Young-diagram inequalities for an SU(3) strip with two sites and two triangles per cell

For each n ∈ ℤ, the sites aₙ and bₙ have three states (colours), P swaps two sites, and

H = Σₙ [2 [P(aₙ, bₙ) + P(bₙ, aₙ₊₁) + P(aₙ, aₙ₊₂)] + P(aₙ, aₙ₊₁)].

Bound the ground-state energy per cell, e, in exact rationals.

Bounds and percentage ranges are rounded outwards (lower ends down, upper ends up), but values after ≈ are rounded to the nearest. The gap and percentages come from the printed bounds.

Averaged over n, let x = ⟨P(aₙ, bₙ) + P(bₙ, aₙ₊₁)⟩/2, y = ⟨P(aₙ, aₙ₊₁)⟩ and z = ⟨P(aₙ, aₙ₊₂)⟩, so that e = 4x + y + 2z. A block here is two groups of sites, with one coupling inside each and one between them. The sum P(A) of all swaps in a group equals Σ(column − row) over the boxes of its Young diagram, which has at most three rows and is written by row lengths. The swaps across are P(A; B) = P(A ∪ B) − P(A) − P(B), and α⊗β → γ gives the diagrams of A, B and A ∪ B. A block's lowest level, averaged over its images under the lattice's symmetries, is a linear inequality on the means, and a linear program combines these.

Single bonds give x ≥ −1, y ≥ −1 and z ≥ −1, so e ≥ −4 − 1 − 2 = −7. Such blocks of three gain nothing in x, y and z alone.

Blocks of four sites:
- P(a₁, a₂; b₁, a₃) is least for [11]⊗[2] → [211], at −2 + 1 − 1 = −2, tied with [2]⊗[11] → [211] and [2]⊗[2] → [22], so 2x + y + z ≥ −2 (the last optimum had −4).
- P(a₁, b₂, b₃; a₃) is least for [21]⊗[1] → [211], at −2 − 0 = −2, so 2x + z ≥ −2 (was −3).
Then e = (2x + y + z) + (2x + z) ≥ −2 − 2 = −4. An optimal point is x = −3/4, y = 0, z = −1/2.

Blocks of up to five sites:
- 2P(a₁, a₂; b₁) − P(a₁, a₂) is least for [11]⊗[1] → [111], at 2(−3 + 1) − (−1) = −3, tied with [2]⊗[1] → [21], so 4x − y ≥ −3.
- P(a₁, b₂, b₃, a₅; a₃) is least for [22]⊗[1] → [221], at −2 − 0 = −2, tied with [31]⊗[1] → [311], so x + z ≥ −1 (was −5/4).
Then e = (1/5)(4x − y) + (6/5)(2x + y + z) + (4/5)(x + z) ≥ −3/5 − 12/5 − 4/5 = −19/5 = −3.8. An optimal point is x = −4/5, y = −1/5, z = −1/5.

Blocks of six sites:
- P(a₁, b₁, b₂, a₃, a₄; a₂) is least for [32]⊗[1] → [321], at 0 − 2 = −2, tied with [41]⊗[1] → [411], so 2x + 2y + z ≥ −2 (was −11/5).
- P(a₁, a₂, b₂, b₃, a₅; a₃) is least for [32]⊗[1] → [321], at 0 − 2 = −2, tied with [41]⊗[1] → [411], so 2x + y + 2z ≥ −2 (was −11/5).
Then e = (3/7)(4x − y) + (2/7)(2x + 2y + z) + (6/7)(2x + y + 2z) ≥ −9/7 − 4/7 − 12/7 = −25/7 ≈ −3.5714. An optimal point is x = −11/14, y = −1/7, z = −1/7.

Bring in the uncoupled p = ⟨P(bₙ, bₙ₊₁)⟩, q = ⟨P(aₙ, bₙ₊₁) + P(bₙ, aₙ₊₂)⟩/2, r = ⟨P(aₙ, bₙ₊₂) + P(bₙ, aₙ₊₃)⟩/2 and t = ⟨P(aₙ, aₙ₊₃)⟩, which must cancel in the end:
- 4P(a₁, b₁, b₂, a₃, a₄; a₂) + P(a₁, b₁, b₂, a₃, a₄) is least for [221]⊗[1] → [222], at 4(−3 + 2) + (−2) = −6, tied with [32]⊗[1] → [321], so 10x + 9y + 5z + p + 3q + r + t ≥ −6.
- 3P(a₁, b₂, a₄; a₂, a₃) − P(a₁, b₂, a₄) is least for [21]⊗[2] → [221], at 3(−2 − 0 − 1) − 0 = −9, tied with [3]⊗[11] → [311] and [3]⊗[2] → [32], so 6x + 6y + 6z − 2q − t ≥ −9.
- 3P(a₁, b₂, b₃; a₃) − P(a₁, b₂, b₃) is least for [21]⊗[1] → [211], at 3(−2 − 0) − 0 = −6, tied with [3]⊗[1] → [31], so 6x + 3z − p − q − r ≥ −6.
Then e = (2/5)(4x − y) + (13/20)(2x + y + 2z) + (1/20)(10x + 9y + 5z + p + 3q + r + t) + (1/20)(6x + 6y + 6z − 2q − t) + (1/20)(6x + 3z − p − q − r) ≥ −6/5 − 13/10 − 3/10 − 9/20 − 3/10 = −71/20 = −3.55. An optimal point is x = −31/40, y = −1/10, z = −7/40, p = −1/10, q = 19/20, r = −1/40, t = 4/5.

All two-group blocks of up to six among nine consecutive sites (ordered a₁, b₁, a₂, …), with 12 unknowns, stay at −71/20. The uncoupled p, q, r and t were picked with hindsight, by trying subsets of the means in this program's certificate.

From above, take products of antisymmetrized blocks. A swap is −1 inside one, and between blocks its mean is the chance of equal colours. Periods of 1, 2, 3 and 4 cells were searched.
- Single sites, repeated every three cells: give colour 1 to a₁, b₂, colour 2 to b₁, a₃ and colour 3 to a₂, b₃. Then x = 0, y = 0 and z = 0, so e ≤ 0.
- Pairs, repeated every three cells: antisymmetrize b₁a₂ in colours {1, 2} and a₃b₃ in colours {1, 2}; give colour 3 to a₁, b₂. Then x = (4×0 − 2×1)/6 = −1/3, y = (2×0 + 1/2)/3 = 1/6 and z = (2×0 + 1/2)/3 = 1/6, so e ≤ −5/6 ≈ −0.8333.
- Up to three sites, repeated every three cells: antisymmetrize a₁b₁a₂ in a singlet and b₂a₃b₃ in a singlet. Then x = (−4×1 + 2×1/3)/6 = −5/9, y = (−1 + 2×1/3)/3 = −1/9 and z = 1/3, so e ≤ −5/3 ≈ −1.6667.

Numerically, weighted clusters of 9 sites certify e ≥ −2.957 (5 s), and a matrix-product state of bond dimension 32 certifies e ≤ −2.605 (3 s). The gap between the rational bounds −71/20 and −5/3 is 1.88, about 38% of the best upper bound's depth below the infinite-temperature energy of 7/3. By the numerical bounds, the rational lower bound's own error is 31 to 51% of that gap.

The matrix-product state has x = −0.6387, y = 0.0628, z = −0.0566, p = −0.0930, q = 0.6965, r = 0.2410 and t = 0.4945 (uncertified). Its excess over −71/20, which includes its own error, is the sum of each inequality's slack times its multiplier:

inequality | slack | multiplier | product
4x − y ≥ −3 | 0.3824 | 2/5 | 0.1530
2x + y + 2z ≥ −2 | 0.6722 | 13/20 | 0.4369
10x + 9y + 5z + p + 3q + r + t ≥ −6 | 2.6272 | 1/20 | 0.1314
6x + 6y + 6z − 2q − t ≥ −9 | 3.3175 | 1/20 | 0.1659
6x + 3z − p − q − r ≥ −6 | 1.1535 | 1/20 | 0.0577

These products, from the rounded means, add up to 0.9449.

With coupling J on the x and z bonds, e = 2Jx + y + Jz. Keep to coupled pairs. Other blocks then matter too:
- P(a₁, a₄; a₂, a₃) is least for [11]⊗[2] → [211], at −2 + 1 − 1 = −2, tied with [2]⊗[11] → [211] and [2]⊗[2] → [22], so y + z ≥ −1.
- 2P(a₁, a₃; a₂) − P(a₁, a₃) is least for [11]⊗[1] → [111], at 2(−3 + 1) − (−1) = −3, tied with [2]⊗[1] → [21], so 4y − z ≥ −3.
- P(a₁, a₂, b₂, a₄, a₅; a₃) is least for [32]⊗[1] → [321], at 0 − 2 = −2, tied with [41]⊗[1] → [411], so x + 2y + 2z ≥ −2.
- 2P(a₁, b₂, a₄; a₂, a₃) + P(a₂, a₃) is least for [21]⊗[2] → [221], at 2(−2 − 0 − 1) + 1 = −5, tied with [3]⊗[11] → [311], so 4x + 5y + 4z ≥ −5.

J | optimal x, y, z | e ≥
0 to 1/16 | 0, −4/5, −1/5 | −4/5 − (1/5)J
1/16 to 2/13 | −2/19, −15/19, −3/19 | −15/19 − (7/19)J
2/13 to 1/2 | −1/6, −7/9, −1/9 | −7/9 − (4/9)J
1/2 to 4 | −11/14, −1/7, −1/7 | −1/7 − (12/7)J